A three-state model of the dipole moment μ_y of HNSe, bounded by hand

HNSe lies in the yz plane, with z pointing from N to Se and H on the +y side. It has N–H = 1.03 Å, N–Se = 1.72 Å and ∠HNSe = 108°. Take the Coulomb Hamiltonian Ĥ of 8 electrons (34 more are frozen) in 8 orbitals: 14a′² 15a′² 5a″² 16a′² of Hartree–Fock (RHF) in cc-pVDZ, and the span of their 4 most occupied MP2 natural virtuals. A is the dipole moment μ_y, Σqy over all charges q, about the centre of nuclear charge (in D).

Keep only the RHF determinant Φ and the normalized parts 5a″² → 6a″² of ĤΦ and 16a′ → 17a′ of AΦ. In that order, rounding defines a finite model. With rows separated by semicolons, the energy above Φ's, in 0.01 Eh, is
H = [0, 14, 0; 14, 46, 0; 0, 0, 37],
and A = 1.5879 + 0.01B, with
B = [0, 0, 145; 0, 8, 0; 145, 0, 26].
Enclose ⟨B⟩ in the lowest eigenvector ψ of H, whose eigenvalue is E₀. Bounds are rounded outwards.

The bounds on s² and 2sΔ, and the second proof's energy U, are rounded up before they are used. Widths and the percentage come from the printed numbers.

Without its first row and column, H has Gershgorin discs that start at 46 and 37. By interlacing, its second eigenvalue is at least β = 37. The discs of B give −145 ≤ B ≤ 171. A trial vector with mean energy U and variance σ² is within an angle of ψ whose sine s obeys s² ≤ σ²/(σ² + (β − U)²). If B has mean b and variance Δ² in it, splitting ψ along and across it gives b − 2sΔ − s²(b + 145) ≤ ⟨B⟩ ≤ b + 2sΔ + s²(171 − b).

Φ itself has U = b = 0, σ² = 14² = 196 and Δ² = 145² = 21025. So s² ≤ 196/(196 + 37²) ≈ 0.126, 2sΔ ≤ 103, and ⟨B⟩ lies in [−122, 125].

First-order perturbation theory gives (1, −14/46, 0/37), and 20 times that rounds to v = (20, −6, 0). Then v·v = 436, Hv = (−84, 4, 0) and Bv = (0, −48, 2900), so U = −1704/436 ≈ −3.908257, σ² = 7072/436 − U² ≈ 0.94571, b = 288/436 ≈ 0.661 and Δ² = 8412304/436 − b² ≈ 19290. So s² ≤ 0.94571/(0.94571 + 40.908²) ≈ 0.000565, 2sΔ ≤ 6.61, and ⟨B⟩ lies in [−7, 8].

Correcting each entry but the first by its residual over H_ii − U gives (20, −6 + 19.4/49.9, 0/40.9), and 5 times that rounds to v = (100, −28, 0). Then v·v = 10784, Hv = (−392, 112, 0) and Bv = (0, −224, 14500), so U = −42336/10784 ≈ −3.925816024, σ² = 166208/10784 − U² ≈ 0.00043146, b = 6272/10784 ≈ 0.582 and Δ² = 210300176/10784 − b² ≈ 19500. So s² ≤ 0.00043146/(0.00043146 + 40.926²) ≈ 2.58×10⁻⁷, 2sΔ ≤ 0.142, and ⟨B⟩ lies in [0.43, 0.73].

A second proof needs no gap. If H + λB − L is positive, its mean in ψ gives λ⟨B⟩ ≥ L − E₀ ≥ L − U, with U = −3.92581 from the last v. Each L is just under the lowest eigenvalue of H + λB, found numerically, at the best of 12 round λ of each sign. For λ = 0.001 and L = −3.92572 that matrix is [3.92572, 14, 0.145; 14, 49.93372, 0; 0.145, 0, 40.95172]. Eliminating from the last row up, exactly but shown rounded, leaves [3.925207, 14; 14, 49.93372], and finally 3.925207 − 14²/49.93372 ≈ 3×10⁻⁶. All pivots are positive, so ⟨B⟩ ≥ (−3.92572 + 3.92581)/0.001 = 0.09.

For λ = −0.001 and L = −3.92689 that matrix is [3.92689, 14, −0.145; 14, 49.91889, 0; −0.145, 0, 40.90089]. Eliminating from the last row up, exactly but shown rounded, leaves [3.926376, 14; 14, 49.91889], and finally 3.926376 − 14²/49.91889 ≈ 7×10⁻⁶. All pivots are positive, so ⟨B⟩ ≤ (−3.92689 + 3.92581)/(−0.001) = 1.08.

The first proof's best interval is 3.3 times narrower than the second's. Together they put ⟨B⟩ in [0.43, 0.73], and this model's ⟨A⟩ in [1.5922, 1.5952] D. Diagonalization (uncertified) gives E₀ = −3.92582, a second eigenvalue of 37.0 against β = 37, and ⟨B⟩ = 0.583, of whose size the width is 51%. With all ¹A′ states of these orbitals, ⟨A⟩ would be 1.602; the bounds cover neither the truncation nor the rounding.